Ground-state bootstrap of a triangle of quartic oscillators with a tail

On the whole of ℝ⁴, with ħ = 1, H = ½(p_x² + p_y² + p_z² + p_w²) + V and
  V = (x⁴ + y⁴ + z⁴ + w⁴) + 0.5(xz + zw) + 0.1[(x − y)⁴ + (y − z)⁴].
Bound the ground energy E₀ on both sides.

Bounds, including derived ones, are rounded outwards (lower ones down, upper ones up). Widths and growth factors come from the printed numbers, and keep two significant digits.

Expanded, V = 1.1x⁴ − 0.4x³y + 0.6x²y² − 0.4xy³ + 1.2y⁴ − 0.4y³z + 0.6y²z² − 0.4yz³ + 1.1z⁴ + w⁴ + 0.5xz + 0.5zw. The ground state is invariant under (x, y, z, w) → (−x, −y, −z, −w). The partial derivatives of V are
  V_x = 4.4x³ − 1.2x²y + 1.2xy² − 0.4y³ + 0.5z
  V_y = −0.4x³ + 1.2x²y − 1.2xy² + 4.8y³ − 1.2y²z + 1.2yz² − 0.4z³
  V_z = −0.4y³ + 1.2y²z − 1.2yz² + 4.4z³ + 0.5x + 0.5w
  V_w = 4w³ + 0.5z
Stationarity, ⟨[H, O]⟩ = 0, gives
  O = xp_x: ⟨p_x²⟩ = 4.4⟨x⁴⟩ − 1.2⟨x³y⟩ + 1.2⟨x²y²⟩ − 0.4⟨xy³⟩ + 0.5⟨xz⟩
  O = yp_y: ⟨p_y²⟩ = −0.4⟨x³y⟩ + 1.2⟨x²y²⟩ − 1.2⟨xy³⟩ + 4.8⟨y⁴⟩ − 1.2⟨y³z⟩ + 1.2⟨y²z²⟩ − 0.4⟨yz³⟩
  O = zp_z: ⟨p_z²⟩ = −0.4⟨y³z⟩ + 1.2⟨y²z²⟩ − 1.2⟨yz³⟩ + 4.4⟨z⁴⟩ + 0.5⟨xz⟩ + 0.5⟨zw⟩
  O = wp_w: ⟨p_w²⟩ = 4⟨w⁴⟩ + 0.5⟨zw⟩
  O = xp_y − yp_x: −0.4⟨x⁴⟩ − 3.2⟨x³y⟩ + 3.6⟨xy³⟩ − 1.2⟨xy²z⟩ + 1.2⟨xyz²⟩ − 0.4⟨xz³⟩ + 0.4⟨y⁴⟩ − 0.5⟨yz⟩ = 0
  O = xp_z − zp_x: −4.4⟨x³z⟩ + 1.2⟨x²yz⟩ − 0.4⟨xy³⟩ − 1.2⟨xyz²⟩ + 4.4⟨xz³⟩ + 0.4⟨y³z⟩ + 0.5⟨x²⟩ + 0.5⟨xw⟩ − 0.5⟨z²⟩ = 0
So E₀ = ⟨ε⟩, with ε = 3.3x⁴ − 1.2x³y + 1.8x²y² − 1.2xy³ + 3.6y⁴ − 1.2y³z + 1.8y²z² − 1.2yz³ + 3.3z⁴ + 3w⁴ + xz + zw.

Every state has ⟨O†O⟩ ≥ 0, and the ground state also has ⟨O†[H, O]⟩ ≥ 0, as O cannot lower its energy. For O = ∂_x + W, with a polynomial W, these are ⟨P⟩ ≥ 0 and ⟨N⟩ ≥ 0, where
  P = xV_x + W² − W_x, N = ½V_xx − 2WV_x + 0.5|∇W|², and likewise in the other variables.

From below:
  O = ∂_x + 1.4x − 0.1y + 0.2z: P₁ = 4.4x⁴ − 1.2x³y + 1.2x²y² − 0.4xy³ + 1.96x² − 0.28xy + 1.06xz + 0.01y² − 0.04yz + 0.04z² − 1.4
  O = ∂_y − 0.1x + 1.5y − 0.1z: P₂ = −0.4x³y + 1.2x²y² − 1.2xy³ + 4.8y⁴ − 1.2y³z + 1.2y²z² − 0.4yz³ + 0.01x² − 0.3xy + 0.02xz + 2.25y² − 0.3yz + 0.01z² − 1.5
  O = ∂_z + 0.2x − 0.1y + 1.4z + 0.2w: P₃ = −0.4y³z + 1.2y²z² − 1.2yz³ + 4.4z⁴ + 0.04x² − 0.04xy + 1.06xz + 0.08xw + 0.01y² − 0.28yz − 0.04yw + 1.96z² + 1.06zw + 0.04w² − 1.4
  O = ∂_w + 0.2z + 1.3w: P₄ = 4w⁴ + 0.04z² + 1.02zw + 1.69w² − 1.3
  ε − 0.5P₁ − 0.5P₂ − 0.5P₃ − 0.5P₄ = 1.1x⁴ − 0.4x³y + 0.6x²y² − 0.4xy³ + 1.2y⁴ − 0.4y³z + 0.6y²z² − 0.4yz³ + 1.1z⁴ + w⁴ − 1.005x² + 0.31xy − 0.07xz − 0.04xw − 1.135y² + 0.31yz + 0.02yw − 1.025z² − 0.04zw − 0.865w² + 2.8
This is 1.93 plus a sum of squares, whose exact Gram matrix has size 11.
Hence E₀ ≥ 1.93.

From above:
  O = ∂_x + 2.7x: N₅ = −23.76x⁴ + 6.48x³y − 6.48x²y² + 2.16xy³ + 6.6x² − 1.2xy − 2.7xz + 0.6y² + 3.645
  O = ∂_y + 2.7y: N₆ = 2.16x³y − 6.48x²y² + 6.48xy³ − 25.92y⁴ + 6.48y³z − 6.48y²z² + 2.16yz³ + 0.6x² − 1.2xy + 7.2y² − 1.2yz + 0.6z² + 3.645
  O = ∂_z + 2.7z: N₇ = 2.16y³z − 6.48y²z² + 6.48yz³ − 23.76z⁴ − 2.7xz + 0.6y² − 1.2yz + 6.6z² − 2.7zw + 3.645
  O = ∂_w + 2.7w: N₈ = −21.6w⁴ − 2.7zw + 6w² + 3.645
  −ε − 0.2N₅ − 0.2N₆ − 0.2N₇ − 0.2N₈ = 1.452x⁴ − 0.528x³y + 0.792x²y² − 0.528xy³ + 1.584y⁴ − 0.528y³z + 0.792y²z² − 0.528yz³ + 1.452z⁴ + 1.32w⁴ − 1.44x² + 0.48xy + 0.08xz − 1.68y² + 0.48yz − 1.44z² + 0.08zw − 1.2w² − 2.916
This is −4.2 plus a sum of squares, whose exact Gram matrix has size 9.
Hence E₀ ≤ 4.2.

Give weight 1 to x, y, z and w and weight 2 to each momentum. Both conditions, for all O up to a total weight, and stationarity, for products of two such O, form a semidefinite program in the moments. Its least and greatest ⟨H⟩ bound E₀, and its duals are checked exactly. The width between the bounds is relative to the zero-point energy, E₀ − min V ≈ 2.90.

constraints | free moments | lower | upper | width | seconds
⟨V⟩ with position moments only | 45 | −0.0826 | none | — | 0.05
weight 2, without ⟨O†[H, O]⟩ ≥ 0 | 39 | 2.05 | none | — | 0.07
weight 2 (19 operators) | 39 | 2.05 | 3.99 | 0.67 | 0.1
weight 3 (55 operators) | 143 | 2.8131 | 2.910 | 0.033 | 4

Trial states give E₀ ≤ 2.843 (Hartree product) and E₀ ≤ 2.8207 (15 oscillator states a variable).

With constraints left out at weight 3, each bound's distance from the opposite end of the best interval, [2.8131, 2.8207], grows by the factor in brackets:

restriction | lower | upper
momenta appear in no product | 2.801 (×2.6) | 3.93 (×12)
no O above weight 2 mixes three variables | 2.8131 (×1.0) | 2.910 (×1.0)
⟨O†[H, O]⟩ ≥ 0 only to weight 2, stationarity kept | 2.05 (×100) | 3.99 (×12)
no O of weight 3 acts on w | 2.61 (×28) | 3.21 (×4.1)

The same constraints bound other means. The further columns are uncertified.

mean of | certified at weight 3 | a loose optimum at weight 2, without ⟨O†[H, O]⟩ ≥ 0 | Hartree product state
x² | [0.262, 0.278] | 0.3678 | 0.27
y² | [0.248, 0.262] | 0.33 | 0.25
z² | [0.263, 0.281] | 0.38 | 0.27
w² | [0.276, 0.295] | 0.41 | 0.29
xy | [0.010, 0.025] | 0.019 | 0 within 10⁻⁴
zw | [−0.032, −0.013] | −0.057 | 0 within 10⁻⁴
yw | [−0.011, 0.006] | −0.0044 | 0 within 10⁻⁴
x⁴ | [0.2009, 0.2102] | 0.1382 | 0.20
p_x² | [0.939, 0.974] | 0.69 | 0.95

The loose optimum has ⟨x⁴⟩/⟨x²⟩² = 1.02, while the true ratio is in [2.59, 3.07]. The covariance of x and y is in [0.010, 0.025], so they are correlated. O = 0.51x − 0.19y − 0.94z + w − 0.06x³ has zero mean, ⟨O[H, O]⟩ ≤ 1.0692 and ⟨O²⟩ ≥ 0.6276, so E₁ − E₀ ≤ 1.704 (diagonalization gives 1.593).